Frustration among 13 commuting Pauli strings on six qubits

Each site has a spin ½ with Pauli matrices X, Y, Z, and a string is a product of these. Using the relations among its commuting terms, find the lowest eigenvalue E₀ of
  (a) H = −Z₁Y₂ − Z₁X₃ − Z₁Z₄ + Z₁Y₅ + Z₁Z₆ + Y₂X₃ + Y₂Z₄ − Y₂Z₆ + X₃Y₅ − X₃Z₆ − Z₄Y₅ − Z₄Z₆ − Y₅Z₆
  (b) H = −Z₁Z₂ − Z₁Y₄ − Z₁Z₅ − Z₁X₆ + Z₂Z₃ − Z₂Y₄ + Z₂Z₅ − Z₂X₆ + Z₃Y₄ − Z₃X₆ − Y₄Z₅ − Y₄X₆ − Z₅X₆
  (c) H = −Z₁Z₂ − Z₁Z₃ + Z₁Z₄ − Z₁Y₆ + Z₂Z₄ − Z₂Z₅ − Z₂Y₆ + Z₃Z₄ + Z₃Z₅ + Z₃Y₆ − Z₄Z₅ − Z₄Y₆ + Z₅Y₆
  (d) H = 2Z₁X₂ − Z₁Z₃ − Z₁X₄ + 2Z₁X₅ − 2X₂Z₃ − X₂X₄ − X₂X₅ − 2X₂X₆ + 2Z₃X₄ + 2Z₃X₆ + 2X₄X₅ − X₄X₆ + 2X₅X₆

(a) Give each string the sign that H favours: g₁ = Z₁Y₂, g₂ = Z₁X₃, g₃ = Z₁Z₄, g₄ = −Z₁Y₅, g₅ = −Z₁Z₆, g₆ = −Y₂X₃, g₇ = −Y₂Z₄, g₈ = Y₂Z₆, g₉ = −X₃Y₅, g₁₀ = X₃Z₆, g₁₁ = Z₄Y₅, g₁₂ = Z₄Z₆, g₁₃ = Y₅Z₆. With the projectors uₖ = (1 − gₖ)/2,
  H = −13 + 2u₁ + 2u₂ + 2u₃ + 2u₄ + 2u₅ + 2u₆ + 2u₇ + 2u₈ + 2u₉ + 2u₁₀ + 2u₁₁ + 2u₁₂ + 2u₁₃.

Where a product is −1, at least one factor is −1. Among the frustrated products are
  g₁g₂g₆ = (Y₂X₃)(−Y₂X₃) = −1, so u₁ + u₂ + u₆ ≥ 1
  g₃g₄g₁₁ = (−Z₄Y₅)(Z₄Y₅) = −1, so u₃ + u₄ + u₁₁ ≥ 1
  g₇g₈g₁₂ = (−Z₄Z₆)(Z₄Z₆) = −1, so u₇ + u₈ + u₁₂ ≥ 1
  g₉g₁₀g₁₃ = (−Y₅Z₆)(Y₅Z₆) = −1, so u₉ + u₁₀ + u₁₃ ≥ 1
With weights 2, 2, 2 and 2 they add up to 2u₁ + 2u₂ + 2u₃ + 2u₄ + 2u₆ + 2u₇ + 2u₈ + 2u₉ + 2u₁₀ + 2u₁₁ + 2u₁₂ + 2u₁₃ ≥ 8. No coefficient exceeds H's, so E₀ ≥ −13 + 8 = −5.

The strings g₁, g₂, g₃, g₄ and g₅ are independent, so some state has g₁ = g₂ = g₄ = g₅ = 1, g₃ = −1. In it
  g₆ = −g₁g₂ = −1
  g₇ = −g₁g₃ = 1
  g₈ = −g₁g₅ = −1
  g₉ = g₂g₄ = 1
  g₁₀ = −g₂g₅ = −1
  g₁₁ = −g₃g₄ = 1
  g₁₂ = −g₃g₅ = 1
  g₁₃ = g₄g₅ = 1
It pays for g₃, g₆, g₈ and g₁₀, and has energy −13 + 2 + 2 + 2 + 2 = −5. The bounds meet, so E₀ = −5.

(b) Let g₁ = Z₁Z₂, g₂ = Z₁Y₄, g₃ = Z₁Z₅, g₄ = Z₁X₆, g₅ = −Z₂Z₃, g₆ = Z₂Y₄, g₇ = −Z₂Z₅, g₈ = Z₂X₆, g₉ = −Z₃Y₄, g₁₀ = Z₃X₆, g₁₁ = Y₄Z₅, g₁₂ = Y₄X₆, g₁₃ = Z₅X₆. Then
  H = −13 + 2u₁ + 2u₂ + 2u₃ + 2u₄ + 2u₅ + 2u₆ + 2u₇ + 2u₈ + 2u₉ + 2u₁₀ + 2u₁₁ + 2u₁₂ + 2u₁₃.

Among the frustrated products are
  g₅g₈g₁₀ = (−Z₃X₆)(Z₃X₆) = −1, so u₅ + u₈ + u₁₀ ≥ 1
  g₆g₇g₁₁ = (−Y₄Z₅)(Y₄Z₅) = −1, so u₆ + u₇ + u₁₁ ≥ 1
With weights 2 and 2 they add up to 2u₅ + 2u₆ + 2u₇ + 2u₈ + 2u₁₀ + 2u₁₁ ≥ 4, so E₀ ≥ −13 + 4 = −9.

The strings g₁, g₂, g₃, g₄ and g₅ are independent, so some state has g₁ = g₂ = g₃ = g₄ = g₅ = 1. In it
  g₆ = g₁g₂ = 1
  g₇ = −g₁g₃ = −1
  g₈ = g₁g₄ = 1
  g₉ = g₁g₂g₅ = 1
  g₁₀ = −g₁g₄g₅ = −1
  g₁₁ = g₂g₃ = 1
  g₁₂ = g₂g₄ = 1
  g₁₃ = g₃g₄ = 1
It pays for g₇ and g₁₀, and has energy −13 + 2 + 2 = −9. The bounds meet, so E₀ = −9.

(c) Let g₁ = Z₁Z₂, g₂ = Z₁Z₃, g₃ = −Z₁Z₄, g₄ = Z₁Y₆, g₅ = −Z₂Z₄, g₆ = Z₂Z₅, g₇ = Z₂Y₆, g₈ = −Z₃Z₄, g₉ = −Z₃Z₅, g₁₀ = −Z₃Y₆, g₁₁ = Z₄Z₅, g₁₂ = Z₄Y₆, g₁₃ = −Z₅Y₆. Then
  H = −13 + 2u₁ + 2u₂ + 2u₃ + 2u₄ + 2u₅ + 2u₆ + 2u₇ + 2u₈ + 2u₉ + 2u₁₀ + 2u₁₁ + 2u₁₂ + 2u₁₃.

Among the frustrated products are
  g₃g₄g₁₂ = (−Z₄Y₆)(Z₄Y₆) = −1, so u₃ + u₄ + u₁₂ ≥ 1
  g₅g₆g₁₁ = (−Z₄Z₅)(Z₄Z₅) = −1, so u₅ + u₆ + u₁₁ ≥ 1
  g₉g₁₀g₁₃ = (Z₅Y₆)(−Z₅Y₆) = −1, so u₉ + u₁₀ + u₁₃ ≥ 1
With weights 2, 2 and 2 they add up to 2u₃ + 2u₄ + 2u₅ + 2u₆ + 2u₉ + 2u₁₀ + 2u₁₁ + 2u₁₂ + 2u₁₃ ≥ 6, so E₀ ≥ −13 + 6 = −7.

The strings g₁, g₂, g₃, g₄ and g₆ are independent, so some state has g₁ = g₂ = g₃ = g₄ = 1, g₆ = −1. In it
  g₅ = g₁g₃ = 1
  g₇ = g₁g₄ = 1
  g₈ = g₂g₃ = 1
  g₉ = −g₁g₂g₆ = 1
  g₁₀ = −g₂g₄ = −1
  g₁₁ = −g₁g₃g₆ = 1
  g₁₂ = −g₃g₄ = −1
  g₁₃ = −g₁g₄g₆ = 1
It pays for g₆, g₁₀ and g₁₂, and has energy −13 + 2 + 2 + 2 = −7. The bounds meet, so E₀ = −7.

(d) Let g₁ = −Z₁X₂, g₂ = Z₁Z₃, g₃ = Z₁X₄, g₄ = −Z₁X₅, g₅ = X₂Z₃, g₆ = X₂X₄, g₇ = X₂X₅, g₈ = X₂X₆, g₉ = −Z₃X₄, g₁₀ = −Z₃X₆, g₁₁ = −X₄X₅, g₁₂ = X₄X₆, g₁₃ = −X₅X₆. Then
  H = −21 + 4u₁ + 2u₂ + 2u₃ + 4u₄ + 4u₅ + 2u₆ + 2u₇ + 4u₈ + 4u₉ + 4u₁₀ + 4u₁₁ + 2u₁₂ + 4u₁₃.

Among the frustrated products are
  g₂g₃g₉ = (Z₃X₄)(−Z₃X₄) = −1, so u₂ + u₃ + u₉ ≥ 1
  g₅g₆g₉ = (Z₃X₄)(−Z₃X₄) = −1, so u₅ + u₆ + u₉ ≥ 1
  g₅g₈g₁₀ = (Z₃X₆)(−Z₃X₆) = −1, so u₅ + u₈ + u₁₀ ≥ 1
  g₇g₈g₁₃ = (X₅X₆)(−X₅X₆) = −1, so u₇ + u₈ + u₁₃ ≥ 1
With weights 2, 2, 2 and 2 they add up to 2u₂ + 2u₃ + 4u₅ + 2u₆ + 2u₇ + 4u₈ + 4u₉ + 2u₁₀ + 2u₁₃ ≥ 8, so E₀ ≥ −21 + 8 = −13.

The strings g₁, g₂, g₃, g₄ and g₈ are independent, so some state has g₁ = g₃ = g₄ = 1, g₂ = g₈ = −1. In it
  g₅ = −g₁g₂ = 1
  g₆ = −g₁g₃ = −1
  g₇ = g₁g₄ = 1
  g₉ = −g₂g₃ = 1
  g₁₀ = g₁g₂g₈ = 1
  g₁₁ = g₃g₄ = 1
  g₁₂ = −g₁g₃g₈ = 1
  g₁₃ = −g₁g₄g₈ = 1
It pays for g₂, g₆ and g₈, and has energy −21 + 2 + 2 + 4 = −13. The bounds meet, so E₀ = −13.